Five pairs in 16 uncorrelated levels, with two bands

A grain has 16 twofold levels at ε₁, …, ε₁₆ = 0, 0.6, 0.9, 1.1, 2.5, 3.2, 3.3, 3.9, 4.1, 5, 5.2, 9.3, 9.3, 10.5, 11.8, 15. With b_i† creating a pair in level i and n_i = b_i†b_i = 0 or 1, H = Σ 2ε_i n_i − Σ G_ij b_i†b_j, where G_ij = 0.2 among odd levels, 0.1 among even ones and −0.3 between the two. Bound the lowest energy E of 10 electrons that are all paired (4,368 states).

Bounds are rounded outwards (lower ones down, upper ones up). Gaps come from the printed numbers.

The best single filling of five levels gives E ≤ 10.2 − 0.8 = 9.4. Second-order perturbation theory lowers that by 0.3²/1.5 + 0.3²/2.9 + 0.2²/1.6 + 0.3²/4.3 + … (55 terms) ≈ 0.440, to 8.960, which the bounds below show to be over E. ⟨H⟩ is linear in the positive matrix P_ij = ⟨b_i†b_j⟩ of trace 5, and a single pair's energies are ≥ −0.56, 0.93, 1.60, 2.22, …, so E ≥ 5·(−0.56) = −2.80. Yang's cap of 5·12/16 = 15/4 on P's eigenvalues gives E ≥ (15/4)·(−0.56) + (5/4)·0.93 ≥ −0.94.

Projected BCS gives E ≤ 8.630 and diagonalization gives E ≤ 8.567, a gain of 0.833 on the single filling, and gaps are shares of that. Minimizing ⟨H⟩ under more and more conditions that every state obeys (⪰ 0 marks a Gram matrix) gives lower bounds:
(1) P ⪰ 0, ⟨n_i⟩ ≤ 1 and Σ⟨n_i⟩ = 5 (136 moments, 30 ms): E ≥ 1.504, gap 848%. This optimum has |P(1,2)| = 1.00, above √((1 − ⟨n₁⟩)(1 − ⟨n₂⟩)) = √((1 − 1.00)(1 − 1.00)), which (2) forbids.
(2) Holes, ⟨b_i b_j†⟩ ⪰ 0 (136 moments, 30 ms): E ≥ 8.449, gap 14%.
(3) Positive density matrices for all 120 sets of two levels (256 moments, 0.2 s): E ≥ 8.449, no gain to these digits.
(4) ⟨n_i n_j⟩ ⪰ 0 and Σ_j ⟨n_i n_j⟩ = 5⟨n_i⟩ (256 moments, 0.2 s): E ≥ 8.510, gap 6.8%.
(5) The 32 matrices ⟨m b_i†b_j + (1 − m) b_j b_i†⟩ ⪰ 0, with m = n_k or 1 − n_k and i, j ≠ k (256 moments, 0.3 s): E ≥ 8.510, no gain to these digits.
(6) Both halves of (5) separately, with Σ_(k≠i,j) ⟨n_k b_i†b_j⟩ = 4 P_ij for i ≠ j (1,936 moments, 3 s): E ≥ 8.525, gap 5.0%.
At (5), dropping (2) gives 8.503, (3) gives 8.449 and (4) gives 8.459.

Some of the moments at some of these optima (uncertified), beside the trial states':
optimum | (1) | (2) | (4) | (6) | projected BCS | diagonalization
⟨n₁⟩ | 1.00 | 0.96 | 0.97 | 0.98 | 0.98 | 0.98
⟨n₂⟩ | 1.00 | 0.95 | 0.97 | 0.97 | 0.98 | 0.97
⟨n₃⟩ | 1.00 | 0.93 | 0.95 | 0.96 | 0.96 | 0.96
⟨n₄⟩ | 1.00 | 0.92 | 0.95 | 0.95 | 0.96 | 0.96
⟨n₅⟩ | 0.43 | 0.70 | 0.76 | 0.76 | 0.78 | 0.77
⟨n₆⟩ | 0.13 | 0.17 | 0.13 | 0.12 | 0.10 | 0.12
⟨n₇⟩ | 0.16 | 0.17 | 0.11 | 0.12 | 0.10 | 0.11
⟨n₈⟩ | 0.07 | 0.06 | 0.05 | 0.05 | 0.04 | 0.04
⟨n₉⟩ | 0.08 | 0.06 | 0.05 | 0.05 | 0.04 | 0.04
⟨n₁₆⟩ | 0.003 | 0.001 | 0.001 | 0.001 | 0.0009 | 0.001
P(5,1) | 0.66 | 0.09 | 0.07 | 0.07 | 0.06 | 0.06
P(5,4) | −0.66 | −0.14 | −0.09 | −0.09 | −0.08 | −0.08
P(5,6) | −0.24 | −0.32 | −0.29 | −0.27 | −0.23 | −0.26
P(5,7) | 0.27 | 0.30 | 0.24 | 0.24 | 0.23 | 0.24
P(5,16) | −0.03 | −0.02 | −0.02 | −0.02 | −0.02 | −0.02
P's top eigenvalue | 5.00 | 1.67 | 1.45 | 1.44 | 1.38 | 1.39

So E is 8.525 to 8.567, with the lower bound from step (6), whose own certificate isn't printed. Other sectors are bounded by separate runs of step (6) and of the trial states. With levels 5 and 6 blocked by single electrons (energy 2.5 + 3.2) and four pairs in the rest, the total is 9.982 to 9.986. Breaking that pair changes the energy by 1.415 to 1.461, against 0.7 without interaction. With levels 4 and 6 blocked by single electrons (energy 1.1 + 3.2) and four pairs in the rest, the total is 11.145 to 11.155. Breaking that pair changes the energy by 2.578 to 2.630, against 2.1 without interaction.